Random isotopes in a harmonic two-sublattice honeycomb lattice: the zero-point energy

Atoms of mass 1 on the infinite two-sublattice honeycomb lattice (every bond joins an A to a B) have one displacement x each. An A site (1/2 of all) has 3 neighbours, and a B site has 3 neighbours. A bond costs ½K(x_i − x_j)², with K = 1, and each site has a tether ½x². Independently, with probability 3/4, each A atom has its mass multiplied by 9.
Bound the quantum ground-state energy per atom, e, with ħ = 1.

Bounds and ranges, including those in percent, are rounded outwards (lower ends down, upper ends up). Gaps and other percentages come from the printed bounds.

Let ξ = 1 or 1/9 be the factor on an A atom's inverse mass, so that ξ_k = ⟨ξᵏ⟩ = 1/3, 7/27, 61/243, 547/2187. With D the force-constant matrix in mass-weighted coordinates, e = ½ tr √D per atom. This is 0.973614 to 0.973615 if every ξ = 1, and 0.653555 to 0.653556 if every ξ = 1/9. It is jointly concave in the ξ's and, as a trace norm, jointly convex in their square roots. By Jensen's inequality, the uniform crystal with ξ = 1/3 gives e ≤ 0.7694, and that with ξ = 1/4 = ⟨√ξ⟩² gives e ≥ 0.7324. With Φ the force constants, D has the spectrum of D′ = √Φ M⁻¹ √Φ, which is linear in the ξ's. Raising one ξ lowers D′^(−1/2), and with it the slope of e in any other, so e is also concave in the probability. Two pure domains thus give e ≥ 1/4 × 0.973614 + 3/4 × 0.653555 ≥ 0.7335.

At most μ₀ = 1 mode per atom can have ω > 0. The moments μ_k = tr Dᵏ per atom are sums over closed walks on the atoms. Staying has the weight 4/m on A and 4/m on B, and stepping along a bond −K/m. Using one A atom j times brings a factor ξ_j:
μ₁ = 2 + 2ξ₁ = 8/3
μ₂ = 8 + 3ξ₁ + 8ξ₂ = 299/27
μ₃ = 32 + 18ξ₁ + 18ξ₂ + 32ξ₃ = 12320/243
μ₄ = 128 + 96ξ₁ + 105ξ₂ + 6ξ₁² + 96ξ₃ + 128ξ₄ = 533633/2187

Now 2e sums ω over the modes, and μ_k sums ω²ᵏ. By Hölder's inequality, e ≤ ½√(μ₀μ₁) ≤ 0.8165 and e ≥ ½√(μ₁³/μ₂) ≥ 0.6542. Polynomials that are nonnegative for ω ≥ 0 and have no odd power beyond ω, summed over the modes, do better:
(ω − 1)²(ω − 2)²(ω² + 6ω + 11) = ω⁶ − 12ω⁴ + 75ω² − 108ω + 44 ≥ 0, so 216e ≤ 44μ₀ + 75μ₁ − 12μ₂ + μ₃, or e ≤ 0.7492.
ω(ω − 1.5)²(ω − 2.5)²(316ω³ + 2528ω² + 7201ω + 7680) = 316ω⁸ − 5597ω⁶ + 36387.25ω⁴ − 129135.9375ω² + 108000ω ≥ 0, so 216000e ≥ 129135.9375μ₁ − 36387.25μ₂ + 5597μ₃ − 316μ₄, or e ≥ 0.6855.

Such polynomials with n double roots need the moments up to μ_2n, and the best roots are Gauss nodes. The moments are exact, from an expansion in the fluctuations of ξ with the listed number of terms.
n | μ_2n/μ_(2n−1) | terms | e ≥ | e ≤ | gap/upper bound | seconds from n − 1 to n
2 | 4.81 | 91 | 0.691 | 0.746 | 7.4% | 0.002
3 | 5.19 | 318 | 0.7183 | 0.7353 | 2.3% | 0.002
4 | 5.49 | 904 | 0.7301 | 0.7339 | 0.52% | 0.004
5 | 5.70 | 2564 | 0.73277 | 0.73377 | 0.14% | 0.005
6 | 5.83 | 6587 | 0.73312 | 0.73369 | 0.078% | 0.01
8 | 5.98 | 43724 | 0.733523 | 0.733630 | 0.015% | 0.1
10 | 6.06 | 276906 | 0.733615 | 0.733627 | 0.0016% | 0.7
11 | 6.09 | 706380 | 0.733619 | 0.733627 | 0.0011% | 1
In all, 0.733619 ≤ e ≤ 0.733627.

The random mixture lies 0.006% to 0.008% above two pure domains, so zero-point motion strictly favours demixing. At other probabilities, with n = 11:
probability | μ₁ | μ₂ | e ≥ | e ≤ | excess over domains
0.1 | 172/45 | 7267/405 | 0.941634 | 0.941637 | 0.002% to 0.004%
0.25 | 32/9 | 1325/81 | 0.893651 | 0.893658 | 0.005% to 0.007%
0.5 | 28/9 | 1111/81 | 0.813655 | 0.813661 | 0.008% to 0.010%
0.9 | 2.4 | 427/45 | 0.685580 | 0.685589 | 0.002% to 0.005%